Two electrons in a prolate quantum dot

Two electrons in a trap with frequencies 1.5, 1.5 and 1 have the relative Hamiltonian H = p² + ¼[2.25(x² + y²) + z²] + λ/r on ℝ³, in oscillator units, with λ = 6. E₁ ≤ E₂ ≤ … are its triplet levels that are odd in z, with angular momentum 2 about that axis.

Bounds, including ρ, are rounded outwards (lower ones down, upper ones up). Gaps come from the printed numbers.

At λ = 0, the levels (i + ½) + 1.5(j + 1), with i odd and j = 2, 4, …, begin with 6 at (1, 2), 8 at (3, 2), 9 at (1, 4), 10 at (5, 2), 11 at (3, 4) and 12 at (1, 6). The tangent 6/r ≥ 9/2.94 − 3r²/2.94³ takes 0.4722 off each squared trap frequency, leaving modes 0.7265 and 1.3333. So E₁ ≥ 8.150 from 3.0612 + 1.5 × 0.7265 + 3 × 1.3333 and E₂ ≥ 9.603 from 3.0612 + 3.5 × 0.7265 + 3 × 1.3333.

Trial functions are rᵏ Y(l, m = 2) exp(−0.3r²), with θ the angle from the z axis and |l| ≤ k ≤ D. H sends rᵏ to [l(l + 1) − k(k + 1)]rᵏ⁻² + λrᵏ⁻¹ + (1.2k + 1.8)rᵏ + (0.2025 − 0.3125 cos²θ)rᵏ⁺², and between l = 3, 5 and 7, cos²θ has diagonal 1/3, 17/39, 103/221 and couplings √(4/99) and √(96/1859).

Levels rise with λ, and if Eₙ₊₁ ≥ ρ, a state with mean η < ρ and variance σ² proves Eₙ ≥ η − σ²/(ρ − η). So start from E₆ ≥ 12, and raise λ while the Ritz value of E₅ (D = 28) stays under that.
λ | Ritz values just below η | η − σ²/(ρ − η) | from here on
3 | 7.20, 9.02, 10.10, 10.91 | 11.93601 − (2.65×10⁻¹⁴)/(12 − 11.93601) | E₅ ≥ 11.936
6 | 8.34, 9.99, 11.15 | 11.7973 − (9.3×10⁻¹⁴)/(11.936 − 11.7973) | E₄ ≥ 11.797

At λ = 6, take ρ = 11.797. On the lowest three Ritz vectors, each negative eigenvalue μ of H − ρ against (H − ρ)² gives one of Lehmann's lower bounds ρ + 1/μ, from E₃ down. E₁'s gap is relative to its Coulomb shift 2.34.
D | functions | E₃ | E₂ | E₁ | σ² for E₁ | gap | time
6 | 6 | [10.80, 11.25] | [9.84, 10.27] | [8.330, 8.353] | 0.055 | 0.98% | 8 ms
8 | 12 | [11.112, 11.156] | [9.951, 10.024] | [8.3374, 8.3389] | 0.0045 | 0.064% | 10 ms
12 | 30 | [11.14909, 11.14923] | [9.99253, 9.99303] | [8.3381203, 8.3381229] | 8.6×10⁻⁶ | 0.00011% | 20 ms
16 | 56 | [11.149216020, 11.149216113] | [9.99292797, 9.99292879] | [8.338122022, 8.338122025] | 6.9×10⁻⁹ | 1.3×10⁻⁷% | 30 ms
For E₁ alone, ρ = 9.603 would have served too. E₁'s trial state has weights 0.9135, 0.0826, 0.0038, 0.0001 in l = 3, 5, 7, 9, and under 0.0001 in each other l.